Two electrons and a fixed charge of −2 in a trap, lowest ³Pᵉ state: finding a lower bound with a short, complete proof

Electrons 1 and 2 move around a fixed centre of charge −2. Their distances from it are a and b, and from each other u, and ∇ acts on the coordinates of both. A harmonic trap of frequency 0.5 pulls both towards the centre. E is the lowest level with orbital angular momentum 1 and even parity. In atomic units
  H = −∇²/2 + V, with V = 2/a + 2/b + 1/u + a²/8 + b²/8.
A large variational calculation gives a computed E, which guides the searches but is not used in the proofs. The task is to prove a lower bound without a basis set, and to find an upper bound.

Use Hylleraas's coordinates s = a + b, t = a − b and u. Let p = ab, and let c = (a² + b² − u²)/(2ab) be the cosine of the angle at the centre. So V = 1/u + 2s/p + s²/16 + t²/16, and the configurations are |t| ≤ u ≤ s. The Cartesian coordinates x₁, y₁, x₂, y₂ are measured from the centre. The lowest state with angular momentum 0 about the z axis is unique and has no nodes beyond those that its symmetry forces, so it is χ times a function of s, t and u that is even in t, where χ = x₁y₂ − y₁x₂. As ∇²χ = 0, ∇²(χf) = χΔf, where Δf = ∇²f + 2∇χ·∇f/χ. Then
  |∇s|² = 2, |∇t|² = 2, |∇u|² = 2, ∇s·∇t = 0, ∇s·∇u = s(1 − c)/u, ∇t·∇u = t(1 + c)/u, Δs = 4s/p, Δt = −4t/p, Δu = 8/u.

The local energy of φ = χ exp(−S) is
  W = Hφ/φ = V + ΔS/2 − |∇S|²/2.
For any state ψ of this form, integration by parts gives ⟨ψ|H − W|ψ⟩ = ∫|∇ψ − ψ∇φ/φ|²/2 ≥ 0, so E ≥ inf W (Barta's inequality). Here S must be finite inside the region. It may have cusps, but no kink across a surface, which would add a delta function to W. To be checked by hand, the proof must be short, so allow at most 45 terms in the numerator of W minus a constant, as one fraction in s, t and u. Limits are for ε → 0⁺. Proved bounds are rounded outwards.

A beam search adds simple terms to S one at a time, within that limit, with constants sized from the variational calculation. At each step it keeps up to three forms of S, judged by their gap to the computed E and the length of the numerator, and in all it tries about 180. The steps below retrace the start of the winning form, and show in hindsight that all but the last fall short of the final bound. Each new term is compared with others that are picked afterwards, from those that do clearly worse, or from the best few of those that are too long for the search.

Start with S = αs + β(a² + b²), for which
  W = 1/u + 10β + 2(α + 1)s/p + s²/16 + t²/16 − (α + βa + βb)² − (βa − βb)².
A search over simple configurations finds a few that bound inf W from above.
  At s = 1/ε, t = 0, u = 1/ε (both far away, in line on opposite sides of the centre), ε²W tends to C₁ = 1/16 − β², which must not be negative.
  At s = 5, t = 0, u = 4 (106° apart as seen from the centre), W is W₁ = −α² − 10αβ − 25β² + 8α/5 + 10β + 273/80.
So inf W ≤ W₁ + 4C₁ = −α² − 10αβ − 29β² + 8α/5 + 10β + 293/80 = 1821/400 − (5α + 25β − 4)²/25 − (4β − 1)²/4. Whatever the coefficients, that is at most 4.56.

Some candidates for a term γf, with all the coefficients optimized (computed):
  f | terms in the numerator | best γ | inf W
  u²/(20 + s²) | 52 | −0.57 | 4.575
  u | 13 | −0.12 | 4.579
  s²/(10 + s) | 29 | 0.84 | 4.552
  ln(3 + s − u) | 36 | 0.41 | 4.566
  ln(50 + s²) | 23 | 4.1 | 4.538
Another candidate within the limit, ln(10 + s + u), does better at this step. But the winning form has f = u, for which Δf = 8/u, so that S = αs + β(a² + b²) + γu.
The winning form has two more terms, ln(3 + s) and t²/(3 + s), which raise inf W to about 4.668 (computed). But no short proof is found beyond this step, so stop here.
This step's optimum has α ≈ −0.376, β ≈ 0.250 and γ ≈ −0.119. To leave room to round the coefficients, aim for E ≥ 4.57. The best bound proved along the way is E ≥ 4.61, with S = −s/20 + (a² + b²)/4 − u/10 − 11 ln(3 + s)/4, but its proof is not short enough to check by hand.

Round the coefficients to fractions one at a time, optimizing the rest again. Repeat with larger denominators, and keep the shortest proof found. With S = −11s/30 + (a² + b²)/4 − 7u/60,
  ∂S/∂s = −11/30 + a/4 + b/4
  ∂S/∂t = a/4 − b/4
  ∂S/∂u = −7/60
  ΔS = −14/(15u) + 5 − 22s/(15p)
Multiply W − 4.57 by D = 3600u(s² − t²), which is positive, one part at a time:
  D(V − 4.57) = 3600s² + 28800su − 3600t² − 16452s²u + 16452t²u + 225s⁴u − 225t⁴u
  DΔS/2 = −1680s² − 10560su + 1680t² + 9000s²u − 9000t²u
  D|∇S|²/2 = u(15s − 22)²(s² − t²) − 14s(15s − 22)(u² − t²) + 225t²u(s² − t²) − 210t²(s² − u²) + 49u(s² − t²)
    = 533s²u − 308st² + 308su² − 533t²u − 660s³u − 210s²u² + 660st²u + 210t²u² + 225s⁴u − 225t⁴u
  N = D(W − 4.57) = 1920s² + 18240su − 1920t² − 7985s²u + 308st² − 308su² + 7985t²u + 660s³u + 210s²u² − 660st²u − 210t²u²
Using the symmetry, put t = svw and u = sv, with s ≥ 0, 0 ≤ v ≤ 1 and 0 ≤ w ≤ 1. Then
  N = s²N₁
  N₁ = 1920 + 18240v − 7985sv + 660s²v − 308sv² + 210s²v² − 1920v²w² + 308sv²w² + 7985sv³w² − 660s²v³w² − 210s²v⁴w²
    = 20v(1 − v²w²)(21 − 4s)² + 2699v(1 − v²w²)(5 − s)²/8 + (1 − vw²)(11 − 3sv)²(13 + 176v)/8 + 191(1 − v)(3 − sv)² + sv(1 − v)(16 + 21s + 56sv + 1606vw² + 96sv²w²)/8 + 35/8 + 341v/8 + 1573vw²/8 + 742v²w² + 138035v³w²/8
In the final forms, every term is a product of squares and of factors that are nonnegative in the allowed ranges, so W ≥ 4.57 everywhere, and E ≥ 4.57.

For an upper bound, try ψ = χP exp(−S), with S = αs and P a polynomial. With the parameters optimized (computed), a constant polynomial gives 5.191. Add up to three more terms, one at a time, for as long as each closes at least 5% of the gap to the computed E and leaves the working short.
For the first of them, nine candidates are tried. The best, and a few of those that do clearly worse, would give:
  t⁴: 5.144
  t²u: 5.089
  u: 5.132
  s: 5.011
  s²: 4.990
Keep s².
The other eight are tried for the next term, and are listed in the same way:
  su: 4.978
  t⁴: 4.886
  u²: 4.976
  st²: 4.805
  u: 4.980
Keep st².
The other seven are tried for the next term, and are listed in the same way:
  t⁴: 4.786
  s: 4.788
  u²: 4.799
  t²: 4.804
  u: 4.803
Keep t⁴.

Take S = 7s/5 and P = 41 − 15s² + 7st² − t⁴. By the variational principle E ≤ ⟨WP² + |∇P|²/2⟩/⟨P²⟩, where ⟨X⟩ is the mean of X with weight |χ|² exp(−2S). Here
  W = V + ΔS/2 − |∇S|²/2 = 1/u − 49/25 + 24s/(5p) + s²/16 + t²/16
  P² = 1681 − 1230s² + 574st² + 225s⁴ − 82t⁴ − 210s³t² + 79s²t⁴ − 14st⁶ + t⁸
  |∇P|²/2 = 900s² − 420st² + 196s²t² + 49t⁴ − 112st⁴ + 16t⁶
The volume element times |χ|² is proportional to u(s² − t²)(s² − u²)(u² − t²), with t from 0 to u, u from 0 to s and s from 0 to ∞. Every integral is then a sum of ∫sˡtᵐuⁿ exp(−ks) = (l + m + n + 2)!/((m + 1)(m + n + 2)kˡ⁺ᵐ⁺ⁿ⁺³).
With the exact means, ⟨P²⟩ ≈ 32205 and ⟨WP² + |∇P|²/2⟩ ≈ 154190, which proves E ≤ 4.788.

Together, 4.57 ≤ E ≤ 4.788, a window of 0.218.